Combining N-representability conditions on a budget: 5 electrons in 6 orbitals of the radical cation of thioacrolein with its H5–C1–C2–C3 dihedral at 180°

C₃H₄S⁺, the radical cation of thioacrolein (SMILES C=CC=S, with its heavy atoms numbered from the left), with its H5–C1–C2–C3 dihedral at 180°. Bond lengths in Å: C1–C2 1.34; C2–C3 1.43; C3–S 1.62. We keep 5 electrons in 6 localized ROHF/6-31G orbitals of the doublet, and freeze the other 32. Filled in the mean field: 1 = σ(C3–S), 2 = π(C1–C2–C3). Half filled: 3 = p(S). Empty: 4 = π*(C1–C2), 5 = π*(C2–C3–S), 6 = σ*(C3–S).

H = Σ h_pq E_pq + ½ Σ (pq|rs)(E_pq E_rs − δ_qr E_ps), where E_pq = a_p†a_q + b_p†b_q, and a and b annihilate up and down electrons. Our bounds are for this finite model, defined by these rounded integrals, with h_pq = h_qp, (pq|rs) = (qp|rs) = (rs|pq) and all others zero. Repulsion integrals under 2 were replaced by their mean field. All energies are in millihartree.
h11 = −2723, h22 = −1765, h33 = −1852, h44 = −1303, h55 = −1838, h66 = −1669, h13 = −10, h16 = −102, h24 = 159, h25 = 139, h36 = 4, h45 = −88
(11|11) = 670, (11|22) = 261, (11|33) = 408, (11|44) = 204, (11|55) = 450, (11|66) = 559, (22|22) = 419, (22|33) = 187, (22|44) = 416, (22|55) = 326, (22|66) = 246, (33|33) = 480, (33|44) = 161, (33|55) = 298, (33|66) = 400, (44|44) = 503, (44|55) = 263, (44|66) = 196, (55|55) = 474, (55|66) = 424, (66|66) = 519
(12|12) = 5, (13|13) = 24, (15|15) = 25, (16|16) = 128, (24|24) = 112, (25|25) = 64, (26|26) = 3, (35|35) = 6, (36|36) = 23, (45|45) = 21, (56|56) = 27
(11|16) = 61, (11|24) = −47, (11|25) = −81, (11|45) = 12, (22|13) = 5, (22|16) = 50, (22|24) = −35, (22|25) = 47, (22|36) = −3, (22|45) = −37, (33|16) = −66, (33|24) = −30, (33|25) = −34, (33|36) = 3, (33|45) = 14, (44|13) = 4, (44|16) = 31, (44|24) = 47, (44|25) = 67, (44|36) = −2, (44|45) = −24, (55|16) = 91, (55|24) = −63, (55|25) = −66, (55|45) = −5, (66|13) = −2, (66|16) = 45, (66|24) = −43, (66|25) = −73, (66|45) = 13
(12|15) = −10, (12|26) = 4, (12|56) = −10, (13|16) = −2, (13|24) = −3, (13|25) = 3, (13|36) = −22, (15|26) = −8, (15|56) = 21, (16|24) = −11, (16|25) = −28, (16|36) = −2, (16|45) = −4, (24|25) = −6, (24|45) = 34, (25|45) = −24, (26|56) = −9, (46|56) = 3

What is the best lower bound on the energy E of the lowest doublet that we can find, if the conditions that we add to P, Q and G may cost 600 in all? The variational 2-RDM (two-electron reduced density matrix) lower bound, or bootstrap, is a semidefinite program. Its unknowns are the one- and two-body moments (expectation values), and it minimizes ⟨H⟩ under conditions that the true state meets. The moments that it finds, the minimizer, need not be those of any state. They can be taken real, and averaged over spin rotations and the changes of orbitals' signs that leave H unchanged. For an open shell, averaging over rotations makes the program smaller but the bound weaker. We start with the sum rules ⟨N⟩ = 5, ⟨E_pq N⟩ = 5⟨E_pq⟩ and ⟨S²⟩ = ¾, and with ⟨O†O⟩ ≥ 0 for every O that removes two electrons (the P condition), adds two (Q) or moves one (G).

For orbital 1, say, α1 = a1†a1, β1 = b1†b1, α1′ = 1 − α1, n1 = E11, m1 = 2 − n1, S1 is its spin, and z1, s1 and d1 project on zero, single and double occupation. A configuration lists the number of electrons in each orbital. The upper bound comes from a truncated configuration-interaction (CI) trial state, here CISD (up to two electrons moved from 221000), at −7571.962. Its main configurations, with their weights rounded down, are 221000 96.4%, 201200 2.1%, 201020 0.47%, 021002 0.42%, 111011 0.11%, 211100 0.11%. We build several such states with the help of full CI, which is affordable here, and pick one with a small error. Full CI also guides the search, by showing how much is left to gain. Numbers are computed in floating point unless they are called proved. Proved bounds are rounded outwards. Unproved energies and gains can be off by 1 in their last digit, as we round them so that they add up. Working uses the printed numbers, an expectation value given without working uses the unrounded moments, and a 0 may be a small number rounded.

P, Q and G give −7575.979, which leaves a gap of 4.017. We show a few of the moments, rounded, in units of 10⁻⁴. We mostly pick ones that differ a lot from the trial state's, or that a test below depends on.
moment | meaning | trial state | minimizer
z1 | σ(C3–S) empty | 45 | 71
m1n6 | holes in σ(C3–S) times electrons in σ*(C3–S) | 193 | 279
m2n4 | holes in π(C1–C2–C3) times electrons in π*(C1–C2) | 899 | 961
m2n5 | holes in π(C1–C2–C3) times electrons in π*(C2–C3–S) | 214 | 336
S2·S3 | spin correlation of π(C1–C2–C3) and p(S) | 0 | −42
S3·S4 | spin correlation of p(S) and π*(C1–C2) | 0 | 68
E61 | an electron from σ(C3–S) to σ*(C3–S) | −11 | −6
Against the trial state, the minimizer changes the terms of H that move no electrons by +5.59. Among the others, it saves most on moving an electron from σ(C3–S) to σ*(C3–S) (−2.71), then a pair from σ(C3–S) to σ*(C3–S) (−1.54), then a pair from σ(C3–S) to π*(C2–C3–S) (−1.40).

Erdahl's T1 condition is ⟨O†O + OO†⟩ ≥ 0 for any sum O of products of three annihilators. The three-body terms cancel. T2 is like T1, but for products of a creator followed by two annihilators. The negative eigenvalues of the whole T1 matrix, over spin orbitals, add up to −832 in those units, with most weight on products of the orbitals 136 (15%), 234 (12%), 126 (10%) and 156 (9%). Those of T2 add up to −4293, led by 4†34 (4%), 6†36 (4%), 1†13 (4%) and 4†15 (4%).

To find the numbered tests, we scan thousands of simple inequalities at the minimizer, and pick a few that it breaks, favouring short ones with a large estimated gain.

(1) An odd number of electrons in π(C1–C2–C3), π*(C1–C2) and π*(C2–C3–S) leaves a net spin. With Y = m2 − n4 − n5 + 1 and T = S2 + S4 + S5, Y + 2Tz is odd, so its square is at least 1, and averaging over rotations gives 3Y² + 4T² ≥ 3.
⟨Y²⟩ = ⟨1 + 3 m2 − n4 − n5 + 2 z2 + 2 d4 + 2 d5 − 2 m2n4 − 2 m2n5 + 2 n4n5⟩ = 10000 + 3(605) − 488 − 172 + 2(292) + 2(232) + 2(82) − 2(961) − 2(336) + 2(80) = 9933
⟨T²⟩ = ⟨¾ s2 + ¾ s4 + ¾ s5 + 2 S2·S4 + 2 S2·S5 + 2 S4·S5⟩ = ¾(22) + ¾(23) + ¾(9) + 2(−10) + 2(−4) + 2(−4) = 4.5
⟨3Y² + 4T² − 3⟩ = 3(9933) + 4(4.5) − 30000 = −183, which is impossible. The trial state gives 18.3.

(2) While p(S) holds one electron, the other orbitals have spin 0 or 1, to make ½ in all. Then S3·S = ½(S² + S3² − (S − S3)²) is ¾ or −¼. So S3·S ≤ ¾ s3.
⟨S3·S⟩ = ⟨¾ s3 + S1·S3 + S2·S3 + S3·S4 + S3·S5 + S3·S6⟩ = ¾(9949) + (−11) + (−42) + 68 + 16 + (−12) ≈ 7481
⟨¾ s3 − S3·S⟩ = ¾(9949) − 7481 = −19.25, which is impossible. The trial state gives 10.9.

(3) The spin of σ(C3–S) can't pair fully with π(C1–C2–C3) and p(S) at once. They have spin j ≤ 1, and its product with a spin ½ is at least −(j + 1)/2. So S1·(S2 + S3) ≥ −s1.
⟨s1 + S1·S2 + S1·S3⟩ = 2 + (−3) + (−11) = −12, which is impossible. The trial state gives 13.3.

(4) This tests the amplitude for moving a pair from σ(C3–S) to π*(C2–C3–S) with the T1 operators u = a1b1a6 and v = a5b5a6, writing (u,v) for ⟨u†v + vu†⟩.
(u,u) = ⟨α1β1α6 + α1′β1′α6′⟩ = ⟨½ n6 + z1 − ½ m1n6⟩ = ½(140) + 71 − ½(279) = 1.5
(v,v) = ⟨α5β5α6 + α5′β5′α6′⟩ = ⟨1 − n5 − ½ n6 + d5 + ½ n5n6⟩ = 10000 − 172 − ½(140) + 82 + ½(93) = 9886.5
(u,v) = ⟨a5†b5†b1a1⟩ = ⟨½ E51²⟩ = ½(−855) = −427.5
For O = 20u + v, (O,O) = 400(1.5) + 9886.5 + 40(−427.5) = −6613.5, which is impossible. The trial state gives 4901.

Braces limit O to some orbitals. Three sets in braces give the orbitals for each of O's three factors. Doublet or quartet limits O to that spin. We can ask that a few orbitals have a positive reduced density matrix, with only the electron numbers and spins that the other orbitals can complete. Its higher moments are new unknowns, shared with any other condition on those orbitals.
A condition's cost is its number of Lagrange multipliers: one for an equation or inequality, and r(r + 1)/2 for each spin block with r rows, which makes 2034 for P, Q and G. Its least eigenvalue is that of its matrix at the current minimizer, in the moments' units, with a row for each distinct product of operators. Its gain is the rise in the bound when we add it and solve again. A density matrix has a row for each allowed state. Higher moments are chosen to make the least eigenvalue as large as possible, even where kept conditions share them.
These are the candidates, each tried on its own. Some come from the tests. The others are of types drawn at random, with any orbitals picked from many choices for a large estimated gain, at this minimizer or at the one with another candidate added.
condition | cost | least eigenvalue | gain
(a) (1) alone | 1 | – | 0.075
(b) T2 on {2,3}†{1,6}{1,6} | 39 | −33 | 0.448
(c) (3) for every choice of orbitals | 60 | – | 0.076
(d) T1 on {1,3}{2,5}{1,3,6} | 157 | −23 | 0.491
(e) density matrices of {1,3,6} and {1,5,6} | 208 | −3.9 | 2.038
(f) T1 on {1,3,5,6} | 220 | −37 | 1.350
(g) quartet T2 on {1,3,4,6} | 300 | −25 | 0.823
(h) doublet T1 on {1,3}{1,3,6}{2,4,5} | 300 | −24 | 0.668

Do the gains add? We try some pairs.
conditions | cost | sum of their gains | gain together
(a) and (b) | 40 | 0.523 | 0.635
(a) and (c) | 61 | 0.151 | 0.138
(a) and (d) | 158 | 0.566 | 0.568
(a) and (g) | 301 | 0.898 | 0.895
(b) and (c) | 99 | 0.524 | 0.805
(b) and (f) | 259 | 1.798 | 1.412
(b) and (g) | 339 | 1.271 | 1.415
(d) and (f) | 377 | 1.841 | 1.659
(d) and (g) | 457 | 1.314 | 1.025
(d) and (h) | 457 | 1.159 | 0.685
(e) and (h) | 508 | 2.706 | 2.315
(g) and (h) | 600 | 1.491 | 1.068
Of these pairs, (d) and (h) overlap most, by 0.474. (b) and (c) help each other most, by 0.281.

These are all the combinations that fit the budget and leave no room for another candidate.
conditions | cost | sum of their gains | gain together
(a), (b), (c), (d) and (e) | 465 | 3.128 | 2.290
(a), (b), (c), (d) and (f) | 477 | 2.440 | 1.788
(a), (b), (c), (d) and (g) | 557 | 1.913 | 1.693
(a), (b), (c), (d) and (h) | 557 | 1.758 | 1.420
(a), (b), (c), (e) and (f) | 528 | 3.987 | 2.084
(a), (b), (e) and (g) | 548 | 3.384 | 2.132
(a), (b), (e) and (h) | 548 | 3.229 | 2.319
(a), (b), (f) and (g) | 560 | 2.696 | 1.852
(a), (b), (f) and (h) | 560 | 2.541 | 1.786
(a), (c), (e) and (g) | 569 | 3.012 | 2.132
(a), (c), (e) and (h) | 569 | 2.857 | 2.318
(a), (c), (f) and (g) | 581 | 2.324 | 1.840
(a), (c), (f) and (h) | 581 | 2.169 | 1.765
(a), (d), (e) and (f) | 586 | 3.954 | 2.301
(g) and (h) | 600 | 1.491 | 1.068
We keep (a), (b), (e) and (h). Adding up the separate gains would have chosen (a), (b), (c), (e) and (f), and lost 0.235.

The gap is now 1.698. What is still wrong with the minimizer?
moment | meaning | trial state | minimizer
m2n4 | holes in π(C1–C2–C3) times electrons in π*(C1–C2) | 899 | 970
S2·S3 | spin correlation of π(C1–C2–C3) and p(S) | 0 | −82
S3·S4 | spin correlation of p(S) and π*(C1–C2) | 0 | 69
S3·S5 | spin correlation of p(S) and π*(C2–C3–S) | 0 | 29
E42² | a pair from π(C1–C2–C3) to π*(C1–C2) | −2907 | −2985
Against the trial state, the minimizer changes the terms of H that move no electrons by +3.52. Among the others, it saves most on moving a pair from π(C1–C2–C3) to π*(C1–C2) (−0.88), then a pair from π(C1–C2–C3) to π*(C2–C3–S) (−0.87), then a pair from σ(C3–S) to σ*(C3–S) (−0.82).

The negative eigenvalues of T1 add up to −328, led by 234 (32%), 125 (17%), 225 (8%) and 136 (8%). Those of T2 add up to −1972, led by 4†34 (9%), 2†23 (8%), 3†24 (6%) and 4†15 (5%).

(5) An odd number of electrons in π*(C1–C2) and π*(C2–C3–S) leaves a net spin. With Y = 2 m2 − n4 − n5 − 1 and T = S4 + S5, Y + 2Tz is odd, so 3Y² + 4T² ≥ 3.
⟨Y²⟩ = ⟨1 + 3 n4 + 3 n5 + 8 z2 + 2 d4 + 2 d5 − 4 m2n4 − 4 m2n5 + 2 n4n5⟩ = 10000 + 3(492) + 3(145) + 8(289) + 2(232) + 2(65) − 4(970) − 4(278) + 2(49) = 9923
⟨T²⟩ = ⟨¾ s4 + ¾ s5 + 2 S4·S5⟩ = ¾(28) + ¾(15) + 2(−5) = 22.25
⟨3Y² + 4T² − 3⟩ = 3(9923) + 4(22.25) − 30000 = −142, which is impossible. The trial state gives 55.

(6) The spin of p(S) can couple to π*(C2–C3–S) only while that holds one electron, and S3·S5 is −¾ in a singlet and ¼ in a triplet. So S3·S5 ≤ ¼ s5.
⟨¼ s5 − S3·S5⟩ = ¼(15) − 29 = −25.25, which is impossible. The trial state gives 4.6.

T2′ extends T2 by letting each of its two squares add its own single annihilators, on any of the same orbitals, to O.
Leaving out each addition in turn would lose 0.001, 0.003, 0.976 and 0.272. For comparison, P, Q and G would leave 1.356 with all of T1 at a cost of 2695, or 0.562 with all of T2′ at a cost of 30201.

For the member of the multiplet with Sz = S, which S₊ annihilates, instead of the average over rotations, P, Q and G alone would cost 5772 and leave an energy gap of 2.215.

For the conditions that we kept, the Lagrange multipliers write H as a constant plus terms with nonnegative expectation values (a sum-of-squares certificate, too long to print). Rounding them and the trial state, checking in exact arithmetic and rounding the result outwards proves −7573.661 ≤ E ≤ −7571.961.
Evaluating the certificate in the trial state shows where the remaining gap is, rounded so as to add up: 0.275 in P, 0.211 in Q, 0.918 in G, 0.002 in (1), 0.012 in T2 on {2,3}†{1,6}{1,6}, 0.184 in the density matrices of {1,3,6} and {1,5,6} and 0.096 in doublet T1 on {1,3}{1,3,6}{2,4,5}. Full CI gives −7572.505, so 0.543 of the gap is the trial state's own error.